Density-matrix bounds for HSO⁻ as the orbital space grows

The model geometry is Cs, with these bond lengths in Å: S–O 1.59; S–H 1.42. Angle: H–S–O 109°. H(M) is the Coulomb Hamiltonian of 10 electrons in the 5 highest filled orbitals of restricted Hartree–Fock/cc-pVDZ and the first M − 5 of their MP2 natural virtual orbitals, with 8 inner orbitals (7 a′, 1 a″) kept full. This finite model is defined by its integrals in double precision, and its lower bounds say nothing about the continuum.

Orbitals (Cs labels; main atomic weights; outer means beyond the valence shells):
1 (a′): σ(S–H); S 3p 41%, O 2p 29%
2 (a″): π(S–O); O 2p 58%, S 3p 42%
3 (a′): σ(S–O); O 2p 51%, S 3p 40%
4 (a′): in-plane π*(S–O); O 2p 68%, H 1s 14%
5 (a″): π*(S–O); S 3p 58%, O 2p 40%
6 (a′): σ*(S–O); S 3p 31%, O 2p 30%, non-valence 18%
7 (a′): σ*(S–H); S 3p 39%, H 1s 21%, non-valence 30%
8 (a″): outer O p
9 (a′): outer
10 (a″): outer S d
11 (a′): outer

E(M) is its lowest singlet eigenvalue, in millihartree (mEh) from the Hartree–Fock determinant Φ, at −472.8951 hartree. How tight are the lower bounds at M = 6, 7, 8, 9, 10 and 11, and does a bound for one space hold in the next?

Energy bounds are rounded outwards (lower ones down, upper ones up), and the tabulated MP2, CCSD and CCSD(T) energies towards E. The gaps and percentages that follow come from the printed numbers, and are rounded up where marked ≤.

⟨H⟩ is linear in the one- and two-electron density matrices (the moments), so its minimum under conditions that every state obeys is a lower bound, here certified in interval arithmetic. The minimizing moments are called the optimum. With annihilators a, occupations n = a†a and their total N, ⟨B†B⟩ ≥ 0 for any linear combination B of monomials aa (D), a†a† (Q) or a†a (G). For aaa (T1) or a†aa (T2), the three-electron terms cancel in ⟨B†B + BB†⟩ ≥ 0. The moments are spin-invariant, and obey the sum rules ⟨X(N − 10)⟩ = ⟨XS_z⟩ = 0 for X = 1 or a†a.

The MP2 occupations of orbitals 6 to 11 are 0.031, 0.030, 0.020, 0.012, 0.010, 0.0072. Full CI gives the trial states Ψ, which are numerically exact.
M | determinants | totally symmetric singlet functions | distinct moments | E ≤
6 | C(6,5)² = 36 | 13 | 204 | −15.9405
7 | C(7,5)² = 441 | 106 | 365 | −46.1214
8 | C(8,5)² = 3,136 | 606 | 583 | −79.393
9 | C(9,5)² = 15,876 | 2,688 | 918 | −97.549
10 | C(10,5)² = 63,504 | 9,772 | 1,358 | −113.10
11 | C(11,5)² = 213,444 | 30,632 | 1,969 | −125.26

Lower bounds, each with its gap over the correlation energy −E(M) and its seconds (– was not run):
M | DQ | DQG | DQG+T1 | DQG+T1+T2
6 | −15.9406 (≤ 0.00063%, 0.03) | −15.9406 (≤ 0.00063%, 0.05) | −15.9406 (≤ 0.00063%, 0.08) | −15.9406 (≤ 0.00063%, 0.4)
7 | −152.6 (231%, 0.05) | −47.977 (4.0%, 0.1) | −47.552 (3.1%, 0.2) | −46.2222 (0.22%, 1.5)
8 | −476 (500%, 0.2) | −84.94 (7.0%, 0.3) | −82.85 (4.4%, 0.5) | −79.609 (0.27%, 4.3)
9 | −726 (644%, 0.3) | −110.13 (13%, 0.5) | −103.29 (5.9%, 1.2) | −97.906 (0.37%, 13)
10 | −946 (736%, 0.6) | −132.21 (17%, 1.2) | −121.02 (7.0%, 3.1) | –
11 | −1187 (848%, 2.1) | −148.1 (18%, 3.0) | −136.11 (8.7%, 7.2) | –
At M = 6 there are only two holes, for which Q is exact.

At M = 7 (moments are uncertified), the DQG optimum violates T1, for example on orbitals 1 [σ(S–H)], 3 [σ(S–O)], 4 [in-plane π*(S–O)], 6 [σ*(S–O)] and 7 [σ*(S–H)]. Take B₁ = a₄↑a₁↓a₁↑, B₂ = a₇↑a₆↑a₃↓ and B₃ = a₇↓a₇↑a₄↑, with {B₁†, B₂} = 0 (braces are anticommutators).
rounded mean of | Ψ | DQG
{B₁†, B₁} = n₁↑n₁↓n₄↑ + (1−n₁↑)(1−n₁↓)(1−n₄↑) = 1 − n₁↑ − n₁↓ − n₄↑ + n₁↑n₁↓ + n₁↑n₄↑ + n₁↓n₄↑ | 0.98294 | 0.98318
{B₂†, B₂} = n₃↓n₆↑n₇↑ + (1−n₃↓)(1−n₆↑)(1−n₇↑) | 0.00475 | 0.00682
{B₃†, B₃} = n₄↑n₇↑n₇↓ + (1−n₄↑)(1−n₇↑)(1−n₇↓) | 0.00284 | 0.00302
{B₁†, B₃} = [n₄↑ + (1−n₄↑)]a†₁↑a†₁↓a₇↓a₇↑ = a†₁↑a†₁↓a₇↓a₇↑ | −0.04270 | −0.04956
{B₂†, B₃} = −[n₇↑ + (1−n₇↑)]a†₃↓a†₆↑a₇↓a₄↑ = −a†₃↓a†₆↑a₇↓a₄↑ | 0.00124 | 0.00259
For B = B₁ − 6B₂ + 16B₃, the last column gives ⟨B†B + BB†⟩ = 0.98318 + 36×0.00682 + 256×0.00302 − 32×0.04956 − 192×0.00259 = −0.08138, against 0.27650 in Ψ. Alone, this 3×3 block gives E ≥ −47.961, closing 0.9% of the gap.

At M = 7, the DQG optimum violates T2, for example on orbitals 1 [σ(S–H)], 3 [σ(S–O)], 4 [in-plane π*(S–O)], 6 [σ*(S–O)] and 7 [σ*(S–H)]. Take B₁ = a†₇↓a₇↑a₆↑, B₂ = a†₃↓a₇↑a₁↑ and B₃ = a†₃↓a₇↑a₄↑.
rounded mean of | Ψ | DQG
{B₁†, B₁} = n₆↑n₇↑(1−n₇↓) + (1−n₆↑)(1−n₇↑)n₇↓ = n₇↓ + n₆↑n₇↑ − n₆↑n₇↓ − n₇↑n₇↓ | 0.00529 | 0.00552
{B₂†, B₂} = n₁↑(1−n₃↓)n₇↑ + (1−n₁↑)n₃↓(1−n₇↑) | 0.00364 | 0.00346
{B₃†, B₃} = (1−n₃↓)n₄↑n₇↑ + n₃↓(1−n₄↑)(1−n₇↑) | 0.00140 | 0.00137
{B₁†, B₂} = [n₇↑ + (1−n₇↑)]a†₃↓a†₆↑a₇↓a₁↑ = a†₃↓a†₆↑a₇↓a₁↑ | −0.00052 | −0.00112
{B₁†, B₃} = [n₇↑ + (1−n₇↑)]a†₃↓a†₆↑a₇↓a₄↑ = a†₃↓a†₆↑a₇↓a₄↑ | −0.00124 | −0.00259
{B₂†, B₃} = [(1−n₃↓)n₇↑ − n₃↓(1−n₇↑)]a†₁↑a₄↑ = −(n₃↓ − n₇↑)a†₁↑a₄↑ | −0.00138 | −0.00122
For B = B₁ + B₂ + 2B₃, the last column gives ⟨B†B + BB†⟩ = 0.00552 + 0.00346 + 4×0.00137 − 2×0.00112 − 4×0.00259 − 4×0.00122 = −0.00302, against 0.00301 in Ψ. Alone, this 3×3 block gives E ≥ −47.943, closing 1.8% of the gap.

At M = 8, the DQG optimum violates T1, for example on orbitals 2 [π(S–O)], 3 [σ(S–O)], 5 [π*(S–O)] and 8 [outer O p]. Take B₁ = a₈↑a₃↓a₂↑ and B₂ = a₈↑a₅↑a₃↓.
rounded mean of | Ψ | DQG
{B₁†, B₁} = n₂↑n₃↓n₈↑ + (1−n₂↑)(1−n₃↓)(1−n₈↑) = 1 − n₂↑ − n₃↓ − n₈↑ + n₂↑n₃↓ + n₂↑n₈↑ + n₃↓n₈↑ | 0.00457 | 0.00438
{B₂†, B₂} = n₃↓n₅↑n₈↑ + (1−n₃↓)(1−n₅↑)(1−n₈↑) | 0.00295 | 0.00194
{B₁†, B₂} = −[n₃↓n₈↑ − (1−n₃↓)(1−n₈↑)]a†₂↑a₅↑ = (1 − n₃↓ − n₈↑)a†₂↑a₅↑ | −0.00309 | −0.00345
In the last column the cross term's size exceeds the Cauchy–Schwarz limit √(0.00438×0.00194) = 0.00291. For B = B₁ + 2B₂, ⟨B†B + BB†⟩ = 0.00438 + 4×0.00194 − 4×0.00345 = −0.00166, against 0.00401 in Ψ. Alone, this 2×2 block gives E ≥ −84.91, closing 0.5% of the gap.

At M = 8, the DQG optimum violates T2, for example on orbitals 2 [π(S–O)], 5 [π*(S–O)], 7 [σ*(S–H)] and 8 [outer O p]. Take B₁ = a†₇↑a₈↑a₂↑ and B₂ = a†₇↑a₈↑a₅↑.
rounded mean of | Ψ | DQG
{B₁†, B₁} = n₂↑(1−n₇↑)n₈↑ + (1−n₂↑)n₇↑(1−n₈↑) = n₇↑ − n₂↑n₇↑ + n₂↑n₈↑ − n₇↑n₈↑ | 0.0049 | 0.0043
{B₂†, B₂} = n₅↑(1−n₇↑)n₈↑ + (1−n₅↑)n₇↑(1−n₈↑) | 0.0033 | 0.0020
{B₁†, B₂} = [(1−n₇↑)n₈↑ − n₇↑(1−n₈↑)]a†₂↑a₅↑ = −(n₇↑ − n₈↑)a†₂↑a₅↑ | 0.0032 | 0.0037
In the last column the cross term's size exceeds the Cauchy–Schwarz limit √(0.0043×0.0020) = 0.0029. For B = B₁ − B₂, ⟨B†B + BB†⟩ = 0.0043 + 0.0020 − 2×0.0037 = −0.0011, against 0.0018 in Ψ. Alone, this 2×2 block gives E ≥ −84.89, closing 0.9% of the gap.

The best bounds enclose the fall in E at each step. The last two columns name the first trial state that lies below the smaller space's lower bound.
step | at least | at most | undercuts DQG | undercuts DQ
6 → 7 | −15.9406 − (−46.1214) = 30.1808 | −15.9405 − (−46.2222) = 30.2817 | M = 7 | M = 7
7 → 8 | −46.2222 − (−79.393) = 33.1708 | −46.1214 − (−79.609) = 33.4876 | M = 8 | none here
8 → 9 | −79.609 − (−97.549) = 17.94 | −79.393 − (−97.906) = 18.513 | M = 9 | none here
9 → 10 | −97.906 − (−113.10) = 15.194 | −97.549 − (−121.02) = 23.471 | M = 10 | none here
10 → 11 | −121.02 − (−125.26) = 4.24 | −113.10 − (−136.11) = 23.01 | none here | none here
So a bound does not carry over: the best one for M = 6, 7, 8, 9 or 10 is provably false in the next space.

Floating-point approximations, and the side of E(M) on which the bounds put them:
M | MP2 | CCSD | CCSD(T)
6 | −10.8 above | −15.9406 undecided | −15.9406 undecided
7 | −38.0 above | −45.45 above | −45.969 above
8 | −75.9 above | −78.07 above | −79.15 above
9 | −90.8 above | −96.35 above | −97.16 above
10 | −104.9 above | −111.78 above | −112.67 above
11 | −114.5 above | −123.82 above | −124.77 above
With all 24 virtual orbitals, MP2 gives −216.7.